Magnetization steps of spins 1 on a triangular prism

All 6 sites have spin s = 1. H = Σ J Sᵢ·Sⱼ over 9 bonds:
J = 1 on 1–2, 1–3, 1–4, 2–3, 2–5, 3–6, 4–5, 4–6, 5–6
Bound the lowest energy E(S) of each total spin. With M the total Sᶻ, which M are provably the ground state's in H − hM?

Bounds on E(S) are rounded outwards (lower ones down, upper ones up). Gaps, steps and percentages come from the printed numbers.

The polarized state has E(6) = 9×1 = 9. A magnon Σ uᵢS⁻ᵢ lowers this by ε if εuᵢ = Σⱼ J sⱼ(uᵢ − uⱼ). Here Σⱼ J sⱼ is 3 on every site, which leads to ε(ε − 2)(ε − 3)²(ε − 5)² = 0. The largest ε is 5 (2-fold). With each spin split into 2s spins 1/2, magnons are bosons whose hard cores and SᶻSᶻ repulsion (J > 0) only raise the energy, so E(6 − k) ≥ 9 − 5k, and ε is the saturation field. A mode with this ε has u = 1 on {1,5} and −1 on {2,4}, and 0 elsewhere.

For S = 3, split H − 3M into solvable pieces, whose minima add up to a lower bound. S(A) sums the spins on the sites A, and a ⊗ b → c gives the sizes of two spins and of their sum. M′ is a piece's own M:
  S₁·S₄ − M′ is least at 1 ⊗ 1 → 0: −2 − 1×0 = −2; likewise S₂·S₅ and S₃·S₆
  0.5 S(1,2,3)² − 2M′ is least at spin 1: 0.5×2 − 2×1 = −1; likewise S(4,5,6)²
The pieces' fields total 2 + 1 = 3 on every site. Subtract the squares' s(s+1) terms, 6. The sum is −3×2 − 2×1 − 6 = −14, so at M = S, E(S) ≥ −14 + 3S.

A moment bound minimizes ⟨H⟩ requiring only ⟨O†O⟩ ≥ 0 for spin polynomials O of a given degree (at degree 3, scalars and vectors on connected sites), and that S² acts as S(S+1) in the moments used. From degree 2 it also uses two facts about a sector's lowest state: ⟨[H, Sᵢ·Sⱼ×Sₖ]⟩ = 0, and ⟨[O, [H, O]]⟩ ≥ 0 for O = Σ c Sᵢ·Sⱼ. At S = 3 the sizes are 3 (<0.1 s), 20 (<0.1 s) and 68 (<0.1 s) moments. Certified bounds on E(S), with the pieces retuned for each S:
S | multiplets | magnons ≥ | pieces ≥ | degree 1 ≥ | degree 2 ≥ | degree 3 ≥ | trial ≤
5 | 5 | 4.000 | 4.000 | 0.499 | 3.785 | 3.999 | 4.000
4 | 15 | −1.000 | −1.000 | −3.667 | −0.549 | −0.338 | −0.214
3 | 29 | −6.000 | −5.000 | −7.001 | −4.026 | −3.795 | −3.686
2 | 40 | −11.000 | −8.000 | −9.501 | −6.647 | −6.413 | −6.247
1 | 36 | −16.000 | −10.000 | −11.167 | −8.401 | −8.183 | −8.061
0 | 15 | −21.000 | −12.000 | −12.001 | −9.292 | −9.085 | −9.084

Relative to the spectrum's width, about 9 + 9.084 = 18.084, the worst gaps to the trial energies are 66% for magnons (at S = 0), 16% for pieces (at S = 0), 19% for degree 1 (at S = 5), 2.2% for degree 2 (at S = 2) and 0.92% for degree 3 (at S = 2).

M = S is lowest wherever its trial energy − hS is below the lower bound − hS′ of every other spin S′. That proves these steps below saturation:
  M = 0 between h = 0 and −8.183 + 9.084 = 0.901
  M = 1 between h = −8.061 + 9.085 = 1.024 and −6.413 + 8.061 = 1.648
  M = 2 between h = −6.247 + 8.183 = 1.936 and −3.795 + 6.247 = 2.452
  M = 3 between h = −3.686 + 6.413 = 2.727 and −0.338 + 3.686 = 3.348
  M = 4 between h = −0.214 + 3.795 = 3.581 and 4 + 0.214 = 4.214
  M = 5 between h = 4 + 0.338 = 4.338 and 9 − 4 = 5
The widest of these, at M = 0, spans 18% of the saturation field.